Freezing one spin at a time: a lower bound for a 15-site piece of the square lattice in the Hubbard model

The sites, with one orbital each, lie on a square grid:

 1   2       3   4
 5   6   7   8   9
    10  11  12
    13  14
        15

The 19 nearest-neighbour bonds are 1–2, 3–4, 5–6–7–8–9, 10–11–12, 13–14–15, 1–5, 2–6, 3–8, 4–9, 6–10, 7–11, 8–12, 10–13 and 11–14. The Hamiltonian is H = −t Σ hᵢⱼ + Σ εᵢnᵢ + U Σ nᵢ↑nᵢ↓, where hᵢⱼ = Σσ (c†ᵢσ cⱼσ + h.c.) hops along a bond. Here t = 1 and U = 3, so energies are in units of t. The site energy εᵢ is 2 on sites 3 and 9, and 0 elsewhere.

We bound E₀, the lowest energy of this finite lattice model with 14 electrons, from below using only 15×15 matrices.

Bounds are rounded outwards (lower ones down, upper ones up), unless marked “about”. Gaps and percentages come from the printed numbers.

The one-electron levels are −2.859, −1.986, −1.742, −0.926, −0.724, −0.348, 0 (twice), 0.348, 0.817, 1.345, 1.963, 2, 2.722 and 3.390, so 14 free electrons leave an open shell, with two in the two orbitals at 0. Minimizing the one-body part and the interaction separately gives about −17.17. From above, the best determinant found, which breaks spin symmetry with |n↑ − n↓| up to 0.79, gives −8.442 and a matrix-product state of bond dimension 200 gives E₀ ≤ −9.436, a correlation energy of 0.994.

Every multiplet has a state with seven electrons of each spin. Write H = H↑ + H↓, where H↑ has the up spins' one-body terms and half of the interaction. The down electrons don't move in H↑ (a Falicov–Kimball model), so its minimum is found by freezing them on seven sites, raising those by 1.5, and filling the lowest seven levels. H↓ has the same minimum. There are 6,435 patterns, in 3,465 symmetry classes, and all were bounded in interval arithmetic in 0.2 s. These are the lowest eight and the highest two. A bond is cut if just one of its ends holds a frozen electron.

frozen on | equivalent patterns | bonds cut | moving electrons there | energy ≥
{2, 3, 5, 7, 9, 10, 12} | 1 | 16 | 1.06 | −6.2822
{2, 3, 5, 7, 9, 12, 14} | 1 | 16 | 1.10 | −6.2314
{2, 3, 5, 7, 9, 12, 15} | 1 | 14 | 1.05 | −6.2304
{2, 3, 5, 9, 10, 12, 14} | 1 | 16 | 1.11 | −6.1796
{2, 3, 5, 7, 9, 10, 14} | 1 | 17 | 1.13 | −6.1630
{1, 3, 6, 7, 9, 12, 15} | 1 | 14 | 1.01 | −6.1168
{2, 3, 7, 9, 10, 12, 14} | 2 | 17 | 1.11 | −6.0955
{1, 3, 8, 9, 11, 13, 15} | 1 | 13 | 1.11 | −6.0913
{1, 2, 4, 11, 12, 14, 15} | 2 | 8 | 2.38 | −3.9918
{1, 2, 4, 6, 7, 10, 13} | 2 | 8 | 2.38 | −3.9609

With {2, 3, 5, 7, 9, 10, 12} frozen, the filled levels are −2.360, −1.555, −1.316, −0.610, −0.362, −0.080 and 0, and the next is 1.216. Before rounding, the filled levels add up to the table's first energy, so E₀ ≥ 2×(−6.2822) = −12.5644. That closes 60% of the distance from −17.17 to the upper bound and leaves 315% of the correlation energy.

Nothing yet makes the frozen and the moving electrons share one density, as the two spins do at Sᶻ = 0 in any multiplet. Adding Σ wᵢ(nᵢ↑ − nᵢ↓) to H↑ and subtracting it from H↓ leaves H unchanged, and keeps the halves mirror images. A moving electron now pays wᵢ and a frozen one −wᵢ. The table gives mean densities per spin and site for the pattern above, each rounded on its own, and tuned values of w, with w₁ = 0.

equivalent sites | frozen | moving | trial state | w
1 | 0 | 0.79 | 0.50 | 0
2, 5 | 1 | 0.15 | 0.50 | 0.01
3, 9 | 1 | 0.08 | 0.21 | −0.84
4 | 0 | 0.90 | 0.55 | −0.03
6 | 0 | 0.73 | 0.50 | −0.03
7 | 1 | 0.20 | 0.50 | 0.01
8 | 0 | 0.79 | 0.52 | −0.03
10 | 1 | 0.23 | 0.50 | 0.02
11 | 0 | 0.76 | 0.51 | 0.01
12 | 1 | 0.17 | 0.50 | 0.01
13 | 0 | 0.79 | 0.50 | 0.02
14 | 0 | 0.48 | 0.50 | 0.01
15 | 0 | 0.71 | 0.50 | 0.01

lowest patterns now | bonds cut | filled levels' sum ≥ | Σw over the pattern | energy ≥
{2, 5, 7, 10, 11, 12, 14} | 11 | −5.2933 | 0.08 | −5.3733
{2, 5, 6, 7, 10, 12, 14} | 11 | −5.3320 | 0.04 | −5.3720
{1, 4, 6, 8, 11, 13, 15} | 19 | −5.4206 | −0.05 | −5.3706
{2, 3, 5, 7, 10, 12, 14} | 17 | −6.1394 | −0.77 | −5.3694
{2, 5, 7, 8, 10, 12, 14} | 15 | −5.3281 | 0.04 | −5.3681
{2, 4, 5, 7, 10, 12, 14} | 17 | −5.3232 | 0.04 | −5.3632

So E₀ ≥ 2×(−5.3733) = −10.7466, and the gap shrinks by 58%, to 132% of the correlation energy. For other U and electron numbers N the same steps give:

U | N | a lowest pattern at w = 0 | bonds cut | E₀ ≥ | with tuned w | E₀ ≤ (determinant)
−4 | 14 | {1, 4, 6, 8, 11, 13, 15} | 19 | −38.282 | −37.813 | −35.615
0.5 | 14 | {2, 3, 5, 7, 9, 10, 12} | 16 | −16.124 | −15.728 | −15.495
2 | 14 | {2, 3, 5, 7, 9, 10, 12} | 16 | −13.741 | −12.384 | −10.817
4 | 14 | {2, 3, 5, 7, 9, 10, 12} | 16 | −11.603 | −9.437 | −6.642
8 | 14 | {2, 3, 5, 7, 9, 12, 15} | 14 | −9.149 | −6.051 | −2.911
16 | 14 | {2, 3, 5, 7, 9, 12, 15} | 14 | −7.130 | −3.302 | −1.092
3 | 8 | {3, 4, 9, 15} | 3 | −14.209 | −13.059 | −11.830
3 | 10 | {2, 3, 9, 12, 15} | 9 | −14.398 | −13.092 | −11.314
3 | 12 | {2, 3, 5, 9, 13, 15} | 11 | −13.856 | −12.259 | −10.220
3 | 16 | {1, 3, 6, 7, 9, 10, 12, 14} | 17 | −9.292 | −6.094 | −3.916
3 | 18 | {1, 3, 6, 7, 9, 10, 11, 13, 14} | 11 | −4.146 | −1.095 | 0.915
3 | 20 | {3, 6, 7, 8, 9, 10, 11, 12, 13, 14} | 5 | 2.010 | 4.622 | 6.196